The transverse-field Ising model on a 7-site fragment of the square lattice, at Γ = 1

With Pauli matrices on 7 sites, H = C − Γ Σ Xᵢ and C = Σ J ZᵢZⱼ over 8 bonds:
J = 2 on 1–2, 2–5, 3–6, 6–7
J = 1 on 1–4, 3–4, 4–5, 4–7
Bound the lowest energy E₀.

Bounds are rounded outwards (lower ones down, upper ones up), and the values g(b) are rounded down before they are summed. Errors come from the printed bounds.

C is least, −12, in 2 configurations, such as {2,4,6} down. So −12 − 7×1 = −19 ≤ E₀ ≤ −12. Give each site half of its bonds' energy, of size at most ½Σ|J|. Xᵢ anticommutes with that, so E₀ ≥ −4×√(1² + 1.5²) − 3×√(1² + 2²) ≥ −13.920.

No off-diagonal element is positive, so E₀ ≥ min Hψ/ψ over configurations, for any ψ > 0 (Barta). Take ψ = r^(C/2) with r = 0.686. If flipping site i raises C by 2bᵢ, then Hψ/ψ = Σ g(bᵢ) with g(b) = −b/2 − 0.686ᵇ, which is at least −2.222 at b = 4, −1.823 at 3, −1.471 at 2, −1.186 at 1, −1 at 0, −0.958 at −1, −1.125 at −2, −1.598 at −3, −2.516 at −4. The worst configuration at each value of C:
C | configurations | down spins of the worst | Hψ/ψ
−12 | 2 | {2,4,6} | 3g(4) + 4g(3) ≥ −13.958
−8 | 4 | {1,5,6} | 2g(4) + 2g(3) + 2g(1) + g(0) ≥ −11.462
−6 | 16 | {1,3,5} | g(4) + 3g(3) + g(2) + g(0) + g(−3) ≥ −11.76
−4 | 6 | {2,4} | 2g(4) + 2g(3) + 2g(−1) + g(−4) ≥ −12.522
−2 | 16 | {2,3} | g(4) + g(3) + 2g(1) + g(0) + g(−2) + g(−3) ≥ −10.14
0 | 40 | {1,5} | g(4) + 2g(3) + g(0) + 2g(−3) + g(−4) ≥ −12.58
2 | 16 | {1,2,4} | g(3) + g(2) + g(0) + 2g(−1) + g(−3) + g(−4) ≥ −10.324
4 | 6 | {2} | g(4) + 2g(1) + 2g(−3) + 2g(−4) ≥ −12.822
6 | 16 | {1} | g(3) + g(0) + g(−2) + 3g(−3) + g(−4) ≥ −11.258
8 | 4 | {1,2,5} | g(0) + 2g(−1) + 2g(−3) + 2g(−4) ≥ −11.144
12 | 2 | {} | 4g(−3) + 3g(−4) ≥ −13.94
So Barta's bound is E₀ ≥ −13.958.

The eigenvector certifies −13.07150 ≤ E₀ ≤ −13.07149. It has mean X ≈ 0.32, and weight ≈ 0.83 on the 2 minima of C. Optimized Barta and Rayleigh bounds, with sizes counted after symmetry, and errors from that upper end relative to the 1.07149 that it gains below −12:
  log ψ ∝ C (1 parameter): −13.955 (82%) and −12.614 (43%)
  a weight per bond (2 parameters): −13.955 (82%) and −12.793 (26%)
  + ZᵢZⱼ at distance 2 (5 parameters): −13.220 (14%) and −12.986 (8.0%)
  + all ZᵢZⱼ (7 parameters): −13.160 (8.3%) and −13.034 (3.5%)
  + any function of each bᵢ (9 parameters): −13.126 (5.1%) and −13.052 (1.8%)
Minimizing ⟨H⟩ subject only to ⟨O†O⟩ ≥ 0 needs no enumeration. It gives −13.318 (23%; 24 moments) with O spanned by 1 and single Paulis, −13.318 (23%; 35 moments) with bond ZZ too and −13.086 (1.4%; 118 moments) with all bond strings.

The two simple lower bounds at other fields, each retuned:
Γ | anticommutation ≥ | r | Barta ≥ | E₀ ≤
0.25 | −12.13 | 0.48 | −12.16 | −12.06
3 | −24.24 | 0.8536 | −24.25 | −22.77
10 | −71.05 | 0.9515 | −71.05 | −70.50